Exact dimer ground states of a spin-3/2 chain with one dimer per cell

Each cell n ∈ ℤ has spins aₙ and bₙ of length 3/2 (ħ = 1), in that order. With Tₙ = aₙ + bₙ,

H = D + λV, D = Σₙ 0.5 Tₙ², V = Σₙ [aₙ·Tₙ₊₁ + 2 bₙ·Tₙ₊₁].

Singlets on these dimers have energy 0. Bracket the range −λ₋ ≤ λ ≤ λ₊ in which no state is lower.

Bounds are rounded outwards (lower ones down, upper ones up), but values after ≈ are rounded to the nearest. Percentages come from the printed bounds.

If C is a spin, or a sum of spins, outside a dimer of total spin T, and has length at most ℓ, then −r T²/2 ≤ C·T ≤ ℓ T²/2, with r = 1 for ℓ = ½ and ℓ + 1 otherwise, the triplet being the worst case. H ≥ 0 as long as each dimer's term in D pays for its terms in λV.

For λ > 0, the terms of V, grouped by dimer, obey (aₙ₋₁ + bₙ₋₁)·Tₙ + bₙ₋₁·Tₙ ≥ −(4 + 5/2) Tₙ²/2, so λ₊ ≥ 2/13. H is also the sum of the translates of

0.2 T₁² + 0.3 T₂² + λ[a₁·T₂ + 2 b₁·T₂],

which on a₁…b₂ first turns negative at |λ| = 0.3333 for total spin 0, 0.2965 for 1, 0.4000 for 2 and 0.5358 for 3 (and no sooner for any other), so λ₊ ≥ 0.296.

Any state with ⟨λV⟩ < 0 wins once |λ| > ⟨D⟩/|⟨V⟩|. Trial states that gained little or nothing are left out. As a product state that repeats every two cells, couple b₂ + a₄ (spin 3) with b₃ to total spin 3/2, pointing down, so that, for example, ⟨b₂·b₃⟩ = −3, ⟨bᶻ₂⟩ = −6/5 and ⟨bᶻ₃⟩ = 9/10; point a₁ up. Per cell this has ⟨D⟩ = 1029/200 and ⟨V⟩ = −303/25, so λ₊ ≤ 343/808 ≈ 0.4245. Matrix-product states of bond dimension χ give λ₊ ≤ 5.9201/15.0457 ≤ 0.3935 (χ = 4), 5.8965/15.1154 ≤ 0.3901 (χ = 8), 0.8714/2.3981 ≤ 0.3634 (χ = 16) and 0.8752/2.4111 ≤ 0.363 (χ = 32). Sharing each term among its copies in a cluster, equally or optimally, gives these lower bounds on λ₊:

best cluster tried of each length | equal shares | optimized | short of 0.363 by | time
a₁…b₂ | 0.293 | 0.296 | 18% | 0.04 s
b₁…b₃ | 0.1999 | 0.320 | 12% | 0.1 s
a₁…b₃ | 0.307 | 0.340 | 6.3% | 0.6 s

So 0.34 ≤ λ₊ ≤ 0.363. The lower bound comes from the row a₁…b₃, and the upper from the state with χ = 32, by separate certificates that are not printed.

For λ < 0, the terms of −V, grouped by dimer, obey −(aₙ₋₁ + bₙ₋₁)·Tₙ − bₙ₋₁·Tₙ ≥ −(3 + 3/2) Tₙ²/2, so λ₋ ≥ 2/9. H is also the sum of the translates of

0.25 T₁² + 0.25 T₂² + λ[a₁·T₂ + 2 b₁·T₂],

which on a₁…b₂ first turns negative at |λ| = 0.5182 for total spin 3, 0.4752 for 4, 0.4714 for 5 and 4/9 for 6 (and no sooner for any other), so λ₋ ≥ 4/9.

As a product state that repeats every cell, point a₁, b₁ up. Per cell this has ⟨D⟩ = 6 and ⟨V⟩ = 27/2, so λ₋ ≤ 4/9 ≈ 0.4444. So λ₋ = 4/9 exactly.